Inner projections for two particles on a sphere, with softened dipolar repulsion

Two spin-½ fermions on the surface of a sphere in ℝ³ have H = −½(∇₁² + ∇₂²) + V, with V = 20/(1 + r³) along the chord r, for unit radius. E is the second level of symmetry ¹D°, whose states are functions of r times (x₁y₂ − x₂y₁)(z₁ − z₂) + (x₁z₂ − x₂z₁)(y₁ − y₂).

Bounds are rounded outwards (lower ones down, upper ones up). Gaps come from the printed numbers.

Write the state as f(r) times the free state with orbital momenta 1 and 2. On f, H = 4 + K + V, and means ⟨…⟩ have the weight r⁵(4 − r²) on [0, 2]. Here Krᵏ = ¼k(k + 8) rᵏ − k(k + 4) rᵏ⁻², so Kr² = −12 + 5r² and Kr³ = −21r + (33/4)r³. Its levels are 0, 5, 12, 21, … ⟨Krᵏ⟩ = 0 and ⟨r⟩ = 32/21 give ⟨r²⟩ = 12/5, ⟨r³⟩ = 128/33, ⟨r⁴⟩ = 32/5, ⟨r⁵⟩ = 1536/143, ⟨r⁶⟩ = 128/7, ⟨r⁷⟩ = 2048/65, ⟨r⁸⟩ = 384/7 and ⟨r⁹⟩ = 8192/85.

Schwarz's inequality gives V ≥ |g⟩⟨g|/⟨g²/V⟩ for any g. Choosing g = (K − ε)f makes this weaker repulsion solvable: it lifts as many of K's levels above ε as the quadratic form G = ⟨fg⟩ + ⟨g²/V⟩ has negative directions. Try f = 1 − (5/12)r², with Kf = 5 − (25/12)r² and 1/V = (1 + r³)/20:
⟨f²⟩ = ⟨1 − (5/6)r² + (25/144)r⁴⟩ = 1 − 2 + 10/9 = 1/9
⟨(1 + r³)f²⟩ = ⟨1 − (5/6)r² + r³ + (25/144)r⁴ − (5/6)r⁵ + (25/144)r⁷⟩ = 655/1287.
So G = (131/5148)(ε − 5)² − (1/9)(ε − 5), negative from 5.000 to 9.366. Hence E − 4 ≥ 9.366.

At ε = 10.869, one of two levels must be lifted:
f = 1 + 9.227r² − 5.732r³
g = −121.593 + 120.372r − 54.153263r² + 15.012108r³
⟨fg⟩ ≈ −56.293790
⟨g²/V⟩ ≈ 56.293661.
G ≈ −0.000129 < 0, so E − 4 ≥ 10.869. Bazley's projection on 2, 3, 4, 8 and 16 of K's eigenfunctions gives 10.690, 10.9115, 10.9130, 10.91491197 and 10.914912436.

Building f from the first n of 1, r², r³, …, with Rayleigh–Ritz in the same, encloses E − 4. Gaps are relative to V's shift of this level, about 5.91.
n | lower | upper | gap | time
3 | 10.869 | 10.948 | 1.3% | 20 ms
4 | 10.91428 | 10.91510 | 0.014% | 20 ms
6 | 10.914895 | 10.914916 | 0.00036% | 30 ms
8 | 10.91491234 | 10.91491245 | 1.9×10⁻⁶% | 40 ms
12 | 10.91491243616 | 10.91491243636 | 3.4×10⁻⁹% | 80 ms
So 14.91491243616 ≤ E ≤ 14.91491243636.